Is Seidl's plan optimal for three particles with a Lorentzian repulsion?

On a continuous line, the unit cells from x = 0 to 13 have constant densities ρ = A 0.1, B 0.1, C 0.1, D 0.1, E 0.1, F 0.1, G 0.2, H 0.2, J 0.3, K 0.6, L 0.4, M 0.4, P 0.3. Pairs at distance d repel with w = 16/(d² + 16). V is the least mean repulsion of any plan, a joint distribution of the 3 positions with density ρ.

Bounds on V are rounded outwards (lower ones down, upper ones up), and percentages come from the printed numbers. Numbers after “at least” are rounded down, and those after “within” up, as is the constant κ.

With ∫xρ = 25.4 and ∫x²ρ = 246.800, the mean d² of a pair is at most (246.800 − 645.16/3) ≈ 31.75, which would need a fixed centre of mass. As w is falling and convex in d², V ≥ 1.005.

The running totals of ρ are 0.1, 0.2, 0.3, 0.4, 0.5, 0.6, 0.8, 1, 1.3, 1.9, 2.3, 2.7, 3. Seidl's plan puts particles where they reach t, t + 1 and t + 2, for t uniform in (0, 1), moving linearly through
t | positions | repulsion, at the unrounded positions
0 | 0, 8, 10.25 | 1.092
0.1 | 1, 8.33, 10.5 | 1.153
0.2 | 2, 8.67, 10.75 | 1.224
0.3 | 3, 9, 11 | 1.308
0.4 | 4, 9.17, 11.25 | 1.395
0.5 | 5, 9.33, 11.5 | 1.508
0.6 | 6, 9.5, 11.75 | 1.652
0.7 | 6.5, 9.67, 12 | 1.707
0.8 | 7, 9.83, 12.33 | 1.745
0.9 | 7.5, 10, 12.67 | 1.786
1 | 8, 10.25, 13 | 1.829
Integrating over t gives V ≤ 1.4927152. The plan would be optimal if w were convex in d, but w is concave below d ≈ 2.31. The tangent at d = 4 stays under w down to 0, and using it on that stretch makes w convex and gives V ≥ 1.4442583. The two differ because neighbours come within 2.00.

A plan on cell centres becomes a continuous one, with the same distances, when all particles slide together across their cells. This one gives V ≤ 1.507:
probability | cells | d | repulsion, rounded
0.1 | AJL | 8, 10, 2 | 0.200 + 0.138 + 0.800 = 1.138
0.1 | BJL | 7, 9, 2 | 0.246 + 0.165 + 0.800 = 1.211
0.1 | CJM | 6, 9, 3 | 0.308 + 0.165 + 0.640 = 1.113
0.1 | DKM | 6, 8, 2 | 0.308 + 0.200 + 0.800 = 1.308
0.1 | EKM | 5, 7, 2 | 0.390 + 0.246 + 0.800 = 1.436
0.1 | FKM | 4, 6, 2 | 0.500 + 0.308 + 0.800 = 1.608
0.1 | GKP | 3, 6, 3 | 0.640 + 0.308 + 0.640 = 1.588
0.1 | GLL | 4, 4, 0 | 0.500 + 0.500 + 1.000 = 2.000
0.2 | HKP | 2, 5, 3 | 0.800 + 0.390 + 0.640 = 1.830

For a lower bound, take any plan and round each coordinate up or down at random, independently and without bias, to a mesh of spacing h. That adds a variance of h²/6 on average, so if w″ ≤ κ the repulsion rises by at most κh²/6 for each pair, or κh²/2 in all. Here w″ peaks at d² = 16, and κ = 0.0313 suffices. Whatever the plan, each cell's weight goes equally to its ends, giving node occupations m. So for any potential u on the nodes, the rounded plan costs at least the mesh bound, Σmu + min(repulsion − Σu), minimized over all their configurations. For h = 1, with an optimal u rounded:
x = 0, 1, 2, 3, 4, 5, 6, 7, 8, 9, 10, 11, 12, 13: m = 0.05, 0.1, 0.1, 0.1, 0.1, 0.1, 0.15, 0.2, 0.25, 0.45, 0.5, 0.4, 0.35, 0.15; u = 0, 0.067, 0.156, 0.252, 0.381, 0.546, 0.748, 0.988, 1.23, 1.329, 1.331, 1.155, 0.94, 0.697
Rounded down, Σmu is 2.9166 and the minimum is −1.4294, with particles at 6, 9 and 12.

Finer meshes, with upper bounds from sliding plans across cells of side h (the best of which stands for V in gap/V), give
h | nodes | mesh bound | κh²/2, rounded up | V ≥ | V ≤ | gap/V | time
1 | 14 | 1.487 | 0.016 | 1.471 | 1.507 | 2.4% | 0.03 s
1/2 | 27 | 1.4903 | 0.0040 | 1.4863 | 1.4951 | 0.59% | 0.02 s
1/4 | 53 | 1.49141 | 0.00098 | 1.49043 | 1.49279 | 0.16% | 0.05 s
1/8 | 105 | 1.49185 | 0.00025 | 1.49160 | 1.49204 | 0.029% | 0.1 s
1/16 | 209 | 1.491878 | 0.000062 | 1.491816 | 1.491933 | 0.0078% | 1 s
1/32 | 417 | 1.4918884 | 0.0000153 | 1.4918731 | 1.4919030 | 0.0020% | 7 s

In the finest mesh plan, particles can coincide, and the centre of mass has variance 1.5, against 1.6 in Seidl's. A particle's mean distance to its nearest neighbour, by its cell, is (uncertified)
cell | A | B | C | D | E | F | G | H | J | K | L | M | P
Seidl's plan | 7.67 | 7.00 | 6.33 | 5.58 | 4.75 | 3.92 | 3.17 | 2.52 | 2.13 | 2.27 | 2.19 | 2.17 | 2.57
mesh plan | 7.67 | 7.00 | 6.35 | 5.57 | 5.02 | 4.01 | 3.08 | 2.42 | 2.27 | 2.35 | 1.72 | 2.26 | 2.66

The best of these bounds are 1.4918731 ≤ V ≤ 1.4919030, so Seidl's plan is too high by at least 0.054%. Changing the range in w = s/(d² + s), and taking the better of the mesh h = 1/16 and the bounds from Seidl's plan:
s | V ≥ | V ≤ | Seidl's plan | which is
1 | 0.2537 | 0.2538 | 0.2538 | optimal, as the tangent at d = 1 leaves w unchanged at all its distances
6.25 | 0.95628 | 0.95642 | 0.95642 | within 0.015%, but not proved optimal
42.25 | 2.0283 | 2.0285 | 2.0441 | too high by at least 0.76%
144 | 2.55245 | 2.55250 | 2.57622 | too high by at least 0.92%